Ising model on the stuffed honeycomb lattice, with J₁, J₁′, J₂′, W and h

The infinite stuffed honeycomb lattice consists of the integer points (x, y), of type A where x − y is divisible by 3 and B elsewhere, with metric R² = x² + xy + y². Each site has a spin σ = ±1, and H = Σ J σᵢσⱼ + Σ W σᵢσⱼσₖ − Σ h σᵢ, counting each pair once, with couplings labelled by symmetry class. W acts on every image of the triangle (−1,0), (0,0), (0,1) (2 per site).

class | R² | example | pairs per site
1 | 1 | (0,0) to (1,0), A–B | 2
1′ | 1 | (1,0) to (0,1), B–B | 1
2′ | 3 | (0,0) to (1,1), A–A | 1

Bound the ground-state energy per site, E₀, for (J₁, J₁′, J₂′, W, h) = (5, 3, 3, −1, 13), (−5, 5, 1, 1, 5) and (4, 4, 1, −1, 2).

With spatial averages M = ⟨σ⟩, C = ⟨σᵢσⱼ⟩ and T = ⟨σᵢσⱼσₖ⟩, the energy per site is E = 2J₁C₁ + J₁′C₁′ + J₂′C₂′ + 2WT − (1/3)hM_A − (2/3)hM_B. An inequality that holds in every state of a small cluster can be averaged over all the cluster's symmetry images. That makes it a linear constraint on these moments in any configuration, periodic or not. Below, a, b, c, … are the values on a cluster's sites, in order, and brackets give the classes of their pairs. Each step adds a constraint that the last optimum violates, and minimizes E again. The steps were picked from a wider search, with the final certificate known.

For (5, 3, 3, −1, 13), E = −(13/3)M_A − (26/3)M_B + 10C₁ + 3C₁′ + 3C₂′ − 2T. Term by term, E ≥ −31 at the moments (M_A, M_B, C₁, C₁′, C₂′, T) = (1, 1, −1, −1, −1, 1).
On the pair a (0,0), b (1,0) [types AB; in class 1], L₁ = ⟨(1−a)(1−b)⟩ = 1 − M_A − M_B + C₁ ≥ 0. It was −2 at the last optimum; now linear programming gives E ≥ −67/3 at (−1, 1, −1, −1, −1, 1).
On (1,0), (0,1) [types BB; in class 1′], L₂ = ⟨(1−a)(1−b)⟩ = 1 − 2M_B + C₁′ ≥ 0. It was −2; now E ≥ −18 at (0, 0, −1, −1, −1, 1).
On the triangle a (0,0), b (1,0), c (1,1) [types ABA; ab, bc in class 1; ac in 2′], ⟨(a+b+c)²⟩ = 3 + 4C₁ + 2C₂′ ≥ 1, as the sum is odd, so L₃ = 1 + 2C₁ + C₂′ ≥ 0. It was −2; now E ≥ −37/3 at (1, 0, 0, −1, −1, 1).
On (2,−1), (0,0), (1,1) [types AAA; all pairs in class 2′], (a+b+c)² ≥ 1 gives L₄ = 1 + 3C₂′ ≥ 0. It was −2; now E ≥ −110/9 at (2/3, 0, −1/3, −1, −1/3, 1).
On (0,0), (1,0), (0,1) [types ABB; ab, ac in 1; bc in 1′], (a+b+c)² ≥ 1 gives L₅ = 1 + 2C₁ + C₁′ ≥ 0. It was −2/3; now E ≥ −35/3 at (1/3, 1/3, −1/3, −1/3, −1/3, 1).
On (−1,0), (0,0), (0,1) [types BAB], add these lines, whose means follow the arrows:
  −(a + c) → −2M_B
  ab + bc → 2C₁
  −2abc → −2T
Over 2³ states the least sum is −2, so L₆ = 1 − M_B + C₁ − T ≥ 0. It was −2/3; now E ≥ −31/3 at (1, 0, 0, −1, −1/3, 1).
On the rhombus a (0,0), b (1,0), c (0,1), d (1,1) [types ABBA; ab, ac, bd, cd in 1; bc in 1′; ad in 2′], ⟨(a+b+c+d−1)²⟩ = 5 − 4M_A − 4M_B + 8C₁ + 2C₁′ + 2C₂′ ≥ 1, so L₇ = 2 − 2M_A − 2M_B + 4C₁ + C₁′ + C₂′ ≥ 0. It was −4/3; now E ≥ −71/9 at (1, 1/3, 1/3, −1/3, −1/3, 1).
The certificate is E + 71/9 = (2/3)L₁ + (7/6)L₂ + (7/18)L₄ + 2L₆ + (11/6)L₇, in which no term is negative. From above, a search of periodic cells suggests σ = −1 only at (0,0), (2,2), with periods (3,0), (0,3) (9-site √3×√3 cell). Per cell 12 of 18, 0 of 9 and 6 of 9 pairs are antiparallel, and the moments are (−1/3, 1, −1/3, 1, −1/3, −1/3), so E₀ = −71/9.
Relative to the ordering energy (a uniformly random configuration’s energy minus this one’s), 71/9, the gap went 293%, 183%, 128%, 56%, 55%, 48%, 31%, 0, and dropping one constraint reopens it to 5.6% (L₁), 30% (L₂), 9.9% (L₄), 34% (L₆) or 31% (L₇). The simpler choice of σ = −1 on type A and σ = +1 on type B has moments (−1, 1, −1, 1, 1, −1), so the certificate's nonzero term is L₄ = 4, and it lies (7/18)·4 = 14/9 above the lower bound.

For (−5, 5, 1, 1, 5), E = −(5/3)M_A − (10/3)M_B − 10C₁ + 5C₁′ + C₂′ + 2T. With L₁ to L₇, E ≥ −19 at (1, 0, 1, −1, −1/3, −1).
On (0,0), (1,1) [types AA; in class 2′], L₈ = ⟨(1−a)(1−b)⟩ = 1 − 2M_A + C₂′ ≥ 0. It was −4/3; now E ≥ −161/9 at (1/3, 0, 1, −1, −1/3, −1).
On the sites of L₅, (b+c−a)² ≥ 1 gives L₉ = 1 − 2C₁ + C₁′ ≥ 0. It was −2; now E ≥ −101/9 at (1/3, 1, 1, 1, −1/3, −1).
On the sites of L₃, (a−b+c)² ≥ 1 gives L₁₀ = 1 − 2C₁ + C₂′ ≥ 0. It was −4/3; now E ≥ −11 at (1, 1, 1, 1, 1, −1).
On the sites of L₆, add:
  −(a + c) → −2M_B
  −(ab + bc) → −2C₁
  2abc → 2T
Over 2³ states the least sum is −2, so L₁₁ = 1 − M_B − C₁ + T ≥ 0. It was −2; now E ≥ −71/9 at (1/3, 0, 0, −1, −1/3, −1).
On the centred triangle a (1,−1), b (−1,0), c (0,0), d (0,1) [types BBAB], add:
  −c → −M_A
  abc + acd + bcd → 3T
Over 2⁴ states the least sum is −2, so L₁₂ = 2 − M_A + 3T ≥ 0. It was −4/3; now E ≥ −209/27 at (1/3, 2/9, 2/9, −5/9, −1/3, −5/9).
On the centred triangle a (2,−1), b (0,0), c (1,0), d (1,1) [types AABA; ac, bc, cd in 1; ab, ad, bd in 2′], ⟨(a+b−c+d−1)²⟩ = 5 − 6M_A + 2M_B − 6C₁ + 6C₂′ ≥ 1, so L₁₃ = 2 − 3M_A + M_B − 3C₁ + 3C₂′ ≥ 0. It was −4/9; now E ≥ −23/3 at (1/2, 1/4, 1/4, −1/2, 0, −1/2).
On a (1,−1), b (0,0), c (1,0), d (2,0), e (0,1) [types BABBB], add:
  −6b → −6M_A
  −(a + e) − 2d → −4M_B
  −(ab + be) − 2bc → −4C₁
  2(ac + cd + ce) → 6C₁′
  2(ad + de) − 4ae → 0, in a further class 2, with R² = 3
  6abe → 6T
Over 2⁵ states the least sum is −10, so L₁₄ = 5 − 3M_A − 2M_B − 2C₁ + 3C₁′ + 3T ≥ 0. It was −1/2; now E ≥ −205/27 at (5/9, 1/3, 1/3, −1/3, 1/9, −1/3).
The certificate is E + 205/27 = (47/54)L₂ + (2/9)L₈ + (199/54)L₉ + (14/9)L₁₁ + (7/27)L₁₃ + (4/27)L₁₄. Take σ = −1 only at (1,−1), (−1,0), (0,0), (3,0), (4,0), (0,1), (2,1), (0,5), with periods (3,3), (−3,6) (27-site 3×3 cell). Per cell 18 of 54, 18 of 27 and 12 of 27 pairs are antiparallel, which matches the optimum, so E₀ = −205/27.
Relative to the ordering energy, 205/27, the gap went 150%, 136%, 48%, 45%, 3.9%, 2.0%, 0.98%, 0, and dropping one constraint reopens it to 13% (L₂), 0.98% (L₈), 84% (L₉), 27% (L₁₁), 1.7% (L₁₃) or 0.98% (L₁₄). As T = −1/3 − (1/6)L₂ − L₈ − (5/6)L₉ + (1/3)L₁₃ + (1/3)L₁₄, any configuration within ε of E₀ has −1/3 − (9/2)ε ≤ T ≤ −1/3 + (9/4)ε.

For (4, 4, 1, −1, 2), E = −(2/3)M_A − (4/3)M_B + 8C₁ + 4C₁′ + C₂′ − 2T. With L₁ to L₁₄, E ≥ −59/9 at (1/3, 0, 0, −1, −1/3, 1).
On the rhombus a (0,0), b (1,0), c (−1,1), d (0,1) [types ABBB], add:
  2a → 2M_A
  2d + b + c → 4M_B
  2ad + ab + ac → 4C₁
  2(bd + cd) → 4C₁′
  −2abc → −2T
Over 2⁴ states the least sum is −4, so L₁₅ = 2 + M_A + 2M_B + 2C₁ + 2C₁′ − T ≥ 0. It was −2/3; now E ≥ −53/9 at (0, 1/6, −1/6, −2/3, −1/3, 2/3).
On a (1,−1), b (2,−1), c (3,−1), d (0,0), e (1,0), f (2,0), g (3,0), k (−1,1), l (0,1), m (2,1), o (3,1), p (−1,2), r (0,2), s (1,2), t (2,2), u (−1,3), v (0,3), w (1,3) [types BABABBABBBBABBABAB], add:
  −(a + c + e + f + k + l + m + o + r + s + u + w) → −12M_B
  2(ab + ad + bc + be + bf + cg + de + dk + dl + fg + gm + go + kp + lp + mt + ot + pr + pu + rv + st + sv + tw + uv + vw) → 48C₁
  2(ef + el + fm + lr + ms + rs) + ae + cf + kl + mo + ru + sw → 18C₁′
  2(bd + bg + dp + gt + pv + tv) → 12C₂′
  −2(abf + adl + bce + cgm + dek + fgo + kpr + lpu + mtw + ost + rvw + suv) → −24T
Over 2¹⁸ states the least sum is −38, so L₁₆ = 19 − 6M_B + 24C₁ + 9C₁′ + 6C₂′ − 12T ≥ 0. It was −2; now E ≥ −157/27 at (1/3, 1/9, −1/9, −7/9, 1/9, 7/9).
The certificate is E + 157/27 = (1/3)L₂ + (7/9)L₅ + (2/3)L₆ + (7/9)L₇ + (8/9)L₁₅ + (1/27)L₁₆. Take σ = −1 only where x − y ≡ 1 mod 3 (3-site cell). Per cell 3 of 6, 3 of 3 and 0 of 3 pairs are antiparallel, and the moments are (1, 0, 0, −1, 1, 1), so −157/27 ≤ E₀ ≤ −17/3. The gap, (1/27)·4 = 4/27, comes from L₁₆ = 4. The search did not close it.
Relative to the ordering energy, 17/3, the gap went 16%, 3.9%, 2.6%, and dropping one constraint widens it to 5.2% (L₂), 17% (L₅), 5.2% (L₆), 6.3% (L₇), 7.8% (L₁₅) or 3.9% (L₁₆).

The searches whose results were kept took 2 s.